Temple's inequality for a linear rotor in an axial field

(a) A linear rotor has H = L² + V with V = cos θ + 2 cos²θ, in units of its rotational constant. E₀ is its lowest energy with L_z = 1. Enclose E₀ from the mean and variance of H in simple states, with a proved bound on the next level.
(b) As in (a), with V = cos θ + 4 cos²θ.
(c) As in (a), with V = cos θ + 16 cos²θ.

Bounds are rounded outwards (lower ones down, upper ones up), ρ is rounded down, and energy variances are rounded up. Gaps and percentages come from the rounded numbers as printed.

(a) Writing ψ = f(θ) sin θ e^(iϕ) turns H into −∇² + V on f, where ∇²f = f″ + 3f′ cot θ, with weight sin³θ, and V gains the constant 2. With c = cos θ ∈ [−1, 1] and the constant 2 included, V = 2c² + c + 2.

Let E₁ be the next level in this sector. Without V, level n is n(n + 3). Since
  V − 15/8 = 2c² + c + 1/8 = 2(c + 1/4)² ≥ 0
min–max gives E₁ ≥ 4 + 15/8 = 47/8.

If E₁ ≥ ρ, then (H − E₀)(H − ρ) ≥ 0, so a state of mean energy η < ρ and variance σ² gives Temple's bounds η − σ²/(ρ − η) ≤ E₀ ≤ η. Take ρ = 47/8.

For f = 1 − c/3, (H − 2)f = −2c³/3 + 5c²/3 − c/3. Averaging over the normalized measure, ⟨cⁿ⁺²⟩/⟨cⁿ⟩ = (n + 1)/(n + 5) and odd moments vanish, so ⟨c²⟩ = 1/5, ⟨c⁴⟩ = 3/35 and ⟨c⁶⟩ = 1/21. Then
  ‖f‖² = ⟨c²/9 − 2c/3 + 1⟩ = 1/45 + 1 = 46/45
  (f, (H − 2)f) = ⟨2c⁴/9 − 11c³/9 + 16c²/9 − c/3⟩ = 2/105 + 16/45 = 118/315
  ‖(H − 2)f‖² = ⟨4c⁶/9 − 20c⁵/9 + 29c⁴/9 − 10c³/9 + c²/9⟩ = 4/189 + 29/105 + 1/45 = 302/945
so η = 2 + (118/315)/(46/45) = 381/161 and σ² = (302/945)/(46/45) − (59/161)² < 0.179. Thus E₀ ≥ 381/161 − 0.179/(47/8 − 381/161) > 2.31544.

For f = 1 − c/5 − 3c²/20, (H − 2)f = −3c⁴/10 − 11c³/20 + 3c²/10 + c/5 + 3/10. With ⟨c⁸⟩ = 1/33 as well,
  ‖f‖² = ⟨9c⁴/400 + 3c³/50 − 13c²/50 − 2c/5 + 1⟩ = 27/14000 − 13/250 + 1 = 13299/14000
  (f, (H − 2)f) = ⟨9c⁶/200 + 57c⁵/400 − 47c⁴/200 − 16c³/25 + 43c²/200 + 7c/50 + 3/10⟩ = 3/1400 − 141/7000 + 43/1000 + 3/10 = 13/40
  ‖(H − 2)f‖² = ⟨9c⁸/100 + 33c⁷/100 + 49c⁶/400 − 9c⁵/20 − 31c⁴/100 − 21c³/100 + 11c²/50 + 3c/25 + 9/100⟩ = 3/1100 + 7/1200 − 93/3500 + 11/250 + 9/100 = 53587/462000
so η = 2 + (13/40)/(13299/14000) = 2396/1023 and σ² = (53587/462000)/(13299/14000) − (350/1023)² < 0.00505. Thus E₀ ≥ 2396/1023 − 0.00505/(47/8 − 2396/1023) > 2.34070.

So 2.34070 ≤ E₀ ≤ 2.34214, a gap of 0.058% of the height above the bottom of the well (2.47). Numerically (uncertified) E₀ ≈ 2.341772. On the same scale the lower bounds 2.31544 and 2.34070 miss it by 1.1% and 0.043%, and the upper bounds 2.36646 and 2.34214 by 1.0% and 0.015%. Weinstein's η − σ, which is first order in σ, gives only E₀ ≥ 2.27106 for the last state.

(b) With c = cos θ ∈ [−1, 1] and the constant 2 included, V = 4c² + c + 2.

Without V, level n is n(n + 3). Since
  V − 31/16 = 4c² + c + 1/16 = 4(c + 1/8)² ≥ 0
min–max gives E₁ ≥ 4 + 31/16 = 95/16.

Take ρ = 95/16.

For f = 1, (H − 2)f = 4c² + c. Averaging over the normalized measure, ⟨cⁿ⁺²⟩/⟨cⁿ⟩ = (n + 1)/(n + 5) and odd moments vanish, so ⟨c²⟩ = 1/5 and ⟨c⁴⟩ = 3/35. Then
  (f, (H − 2)f) = ⟨4c² + c⟩ = 4/5
  ‖(H − 2)f‖² = ⟨16c⁴ + 8c³ + c²⟩ = 48/35 + 1/5 = 11/7
so η = 2 + 4/5 = 14/5 and σ² = 11/7 − (4/5)² = 163/175. Thus E₀ ≥ 14/5 − (163/175)/(95/16 − 14/5) = 4398/1757 > 2.5031.

For f = 1 − c/5 − 3c²/10, (H − 3)f = −6c⁴/5 − 11c³/10 + 11c²/10 + 2c/5 − 2/5. With ⟨c⁶⟩ = 1/21 and ⟨c⁸⟩ = 1/33 as well,
  ‖f‖² = ⟨9c⁴/100 + 3c³/25 − 14c²/25 − 2c/5 + 1⟩ = 27/3500 − 14/125 + 1 = 627/700
  (f, (H − 3)f) = ⟨9c⁶/25 + 57c⁵/100 − 131c⁴/100 − 36c³/25 + 57c²/50 + 12c/25 − 2/5⟩ = 3/175 − 393/3500 + 57/250 − 2/5 = −187/700
  ‖(H − 3)f‖² = ⟨36c⁸/25 + 66c⁷/25 − 143c⁶/100 − 169c⁵/50 + 129c⁴/100 + 44c³/25 − 18c²/25 − 8c/25 + 4/25⟩ = 12/275 − 143/2100 + 387/3500 − 18/125 + 4/25 = 5897/57750
so η = 3 + (−187/700)/(627/700) = 154/57 and σ² = (5897/57750)/(627/700) − (17/57)² < 0.0251. Thus E₀ ≥ 154/57 − 0.0251/(95/16 − 154/57) > 2.6939.

So 2.6939 ≤ E₀ ≤ 2.7018, a gap of 0.29% of the height above the bottom of the well (2.76). Numerically (uncertified) E₀ ≈ 2.69992. On the same scale the lower bounds 2.5031 and 2.6939 miss it by 7.1% and 0.22%, and the upper bounds 2.8000 and 2.7018 by 3.6% and 0.068%. Weinstein's η − σ, which is first order in σ, gives only E₀ ≥ 2.5433 for the last state.

(c) With c = cos θ ∈ [−1, 1] and the constant 2 included, V = 16c² + c + 2.

Without V, level n is n(n + 3). Since
  V − 127/64 = 16c² + c + 1/64 = 16(c + 1/32)² ≥ 0
min–max gives E₁ ≥ 4 + 127/64 = 383/64.

Take ρ = 95/16.

For f = 1, (H − 2)f = 16c² + c. Averaging over the normalized measure, ⟨cⁿ⁺²⟩/⟨cⁿ⟩ = (n + 1)/(n + 5) and odd moments vanish, so ⟨c²⟩ = 1/5 and ⟨c⁴⟩ = 3/35. Then
  (f, (H − 2)f) = ⟨16c² + c⟩ = 16/5
  ‖(H − 2)f‖² = ⟨256c⁴ + 32c³ + c²⟩ = 768/35 + 1/5 = 155/7
so η = 2 + 16/5 = 26/5 and σ² = 155/7 − (16/5)² = 2083/175. Thus E₀ ≥ 26/5 − (2083/175)/(95/16 − 26/5) = −4518/413 > −10.940.

For f = 1 − 3c²/4, (H − 4)f = −12c⁴ − 3c³/4 + 10c² + c − 1/2. With ⟨c⁶⟩ = 1/21 and ⟨c⁸⟩ = 1/33 as well,
  ‖f‖² = ⟨9c⁴/16 − 3c²/2 + 1⟩ = 27/560 − 3/10 + 1 = 419/560
  (f, (H − 4)f) = ⟨9c⁶ + 9c⁵/16 − 39c⁴/2 − 3c³/2 + 83c²/8 + c − 1/2⟩ = 3/7 − 117/70 + 83/40 − 1/2 = 93/280
  ‖(H − 4)f‖² = ⟨144c⁸ + 18c⁷ − 3831c⁶/16 − 39c⁵ + 221c⁴/2 + 83c³/4 − 9c² − c + 1/4⟩ = 48/11 − 1277/112 + 663/70 − 9/5 + 1/4 = 5441/6160
so η = 4 + (93/280)/(419/560) = 1862/419 and σ² = (5441/6160)/(419/560) − (186/419)² < 0.984. Thus E₀ ≥ 1862/419 − 0.984/(95/16 − 1862/419) > 3.785.

So 3.785 ≤ E₀ ≤ 4.444, a gap of 15% of the height above the bottom of the well (4.40). Numerically (uncertified) E₀ ≈ 4.3842. On the same scale the lower bounds −10.940 and 3.785 miss it by 348% and 14%, and the upper bounds 5.200 and 4.444 by 19% and 1.4%. Weinstein's η − σ, which is first order in σ, gives only E₀ ≥ 3.451 for the last state.